Sobolev-type inequalities for a three-term power-law potential in two dimensions

(a) A particle in two dimensions has H = −∇² + V with V = r²/4 + r − 2/r (ħ²/2m = 1). E₀ is its lowest energy with angular momentum ℓ = 1. Bound E₀ from below by integrals over the classically allowed region.
(b) As in (a), with V = 2r² + r − 2/r.

Bounds are rounded outwards (lower ones down, upper ones up), and integrals are rounded up. Gaps and percentages come from the rounded numbers as printed.

(a) Writing ψ = re^(iθ)f(r) makes f a radial function in 4 dimensions, with ∇²f = f″ + 3f′/r and weight r³.

On the line, a well −v binds with energy at most κ², where κ^(2p − 1) = Cₚ∫vᵖ, C₁ = 1/2, C₂ = 3/16 and C₃ = 5/36 (Keller's sharp form of Sobolev's inequality). In the variable ln r, H ≥ μ says that the well r²(μ − V) binds with κ ≤ 1. V increases, so for μ = V(R) it is enough that Cₚ∫r^(2p − 1)(μ − V)ᵖ dr over (0, R) is at most 1.

With r = Rs, μ − V = a(1 − s²) + b(1 − s) + k(1/s − 1), where a = R²/4, b = R and k = 2/R. Let Iₚ = ∫r^(2p − 1)(μ − V)ᵖ over (0, R).

I₁ = R²(a/4 + b/6 + k/2) = R⁴/16 + R³/6 + R. At R = 1.3, with each term rounded up, that is at most 0.179 + 0.367 + 1.3 = 1.846, within the allowed 2, so E₀ ≥ (1/4)·1.3² + 1.3 − 2/1.3 = 957/5200 > 0.184.

I₂ = R⁴(a²/24 + 11ab/210 + ak/10 + b²/60 + bk/15 + k²/12) = R⁸/384 + 11R⁷/840 + R⁶/60 + R⁵/20 + 2R⁴/15 + R²/3. At R = 1.8, with each term rounded up, that is at most 0.287 + 0.802 + 0.567 + 0.945 + 1.4 + 1.08 = 5.081, within the allowed 16/3, so E₀ ≥ (1/4)·1.8² + 1.8 − 2/1.8 = 1349/900 > 1.498.

I₃ = R⁶(a³/120 + 71a²b/4620 + 11a²k/420 + ab²/105 + abk/30 + 9ak²/280 + b³/504 + 3b²k/280 + 3bk²/140 + k³/60) = R¹²/7680 + 71R¹¹/73920 + R¹⁰/420 + 53R⁹/10080 + R⁸/60 + 3R⁷/140 + 9R⁶/280 + 3R⁵/35 + 2R³/15. At R = 1.73, with each term rounded up, that is at most 0.094 + 0.4 + 0.572 + 0.73 + 1.338 + 0.994 + 0.862 + 1.329 + 0.691 = 7.01, within the allowed 36/5, so E₀ ≥ (1/4)·1.73² + 1.73 − 2/1.73 > 1.322.

Upper bound. The mean energy of any trial state is at least E₀. The state f = e^(−a²r²/2) has ⟨rⁿ⁺²⟩/⟨rⁿ⟩ = (n + 4)/(2a²) and ⟨r⟩ = 3√π/(4a), and kinetic energy 2a². So ⟨H⟩ = 2a² + 1/(2a²) + 3√π/(4a) − √π·a, which has a minimum near a = 1.01, and a = 1 gives E₀ ≤ 2 + 1/2 + 3√π/4 − √π = 5/2 − √π/4 < 2.057.

A more flexible state does better. Take f = (1 + 16r/5)φ with φ = e^(−21r/10), so that f′/φ = 11/10 − 168r/25. Averaging over the normalized φ², ⟨rⁿ⁺¹⟩/⟨rⁿ⟩ = 5(n + 4)/21, so ⟨1/r⟩ = 7/5, ⟨r⟩ = 20/21, ⟨r²⟩ = 500/441, ⟨r³⟩ = 5000/3087 and ⟨r⁴⟩ = 25000/9261. Then
  norm = ⟨256r²/25 + 32r/5 + 1⟩ = 5120/441 + 128/21 + 1 = 8249/441
  kinetic = ⟨28224r²/625 − 1848r/125 + 121/100⟩ = 256/5 − 352/25 + 121/100 = 3833/100
  potential = ⟨64r⁴/25 + 296r³/25 + 133r²/20 − 487r/25 − 64/5 − 2/r⟩ = 64000/9261 + 59200/3087 + 475/63 − 1948/105 − 64/5 − 14/5 = −24301/46305
and E₀ ≤ (3833/100 − 24301/46305)/(8249/441) < 2.022.

So 1.498 ≤ E₀ ≤ 2.022, a gap of 25% of the kinetic energy (2.09). Numerically (uncertified) E₀ ≈ 2.0000. On the same scale the lower bounds 0.184, 1.498 and 1.322 miss it by 87%, 24% and 32%, and the upper bounds 2.057 and 2.022 by 2.7% and 1.1%.

(b) With r = Rs, μ − V = a(1 − s²) + b(1 − s) + k(1/s − 1), where a = 2R², b = R and k = 2/R.

I₁ = R²(a/4 + b/6 + k/2) = R⁴/2 + R³/6 + R. At R = 1.05, with each term rounded up, that is at most 0.608 + 0.193 + 1.05 = 1.851, within the allowed 2, so E₀ ≥ 2·1.05² + 1.05 − 2/1.05 = 5671/4200 > 1.35.

I₂ = R⁴(a²/24 + 11ab/210 + ak/10 + b²/60 + bk/15 + k²/12) = R⁸/6 + 11R⁷/105 + R⁶/60 + 2R⁵/5 + 2R⁴/15 + R²/3. At R = 1.33, with each term rounded up, that is at most 1.632 + 0.772 + 0.093 + 1.665 + 0.418 + 0.59 = 5.17, within the allowed 16/3, so E₀ ≥ 2·1.33² + 1.33 − 2/1.33 > 3.36.

I₃ = R⁶(a³/120 + 71a²b/4620 + 11a²k/420 + ab²/105 + abk/30 + 9ak²/280 + b³/504 + 3b²k/280 + 3bk²/140 + k³/60) = R¹²/15 + 71R¹¹/1155 + 2R¹⁰/105 + 533R⁹/2520 + 2R⁸/15 + 3R⁷/140 + 9R⁶/35 + 3R⁵/35 + 2R³/15. At R = 1.28, with each term rounded up, that is at most 1.29 + 0.929 + 0.225 + 1.951 + 0.961 + 0.121 + 1.131 + 0.295 + 0.28 = 7.183, within the allowed 36/5, so E₀ ≥ 2·1.28² + 1.28 − 2/1.28 = 29943/10000 > 2.99.

Upper bound. The state f = e^(−a²r²/2) has ⟨rⁿ⁺²⟩/⟨rⁿ⟩ = (n + 4)/(2a²) and ⟨r⟩ = 3√π/(4a), and kinetic energy 2a². So ⟨H⟩ = 2a² + 4/a² + 3√π/(4a) − √π·a, which has a minimum near a = 1.38, and a = 4/3 gives E₀ ≤ 32/9 + 9/4 + 9√π/16 − 4√π/3 = 209/36 − 37√π/48 < 4.44.

So 3.36 ≤ E₀ ≤ 4.44, a gap of 28% of the kinetic energy (3.85). Numerically (uncertified) E₀ ≈ 4.381. On the same scale the lower bounds 1.35, 3.36 and 2.99 miss it by 79%, 27% and 36%, and the upper by 1.5%.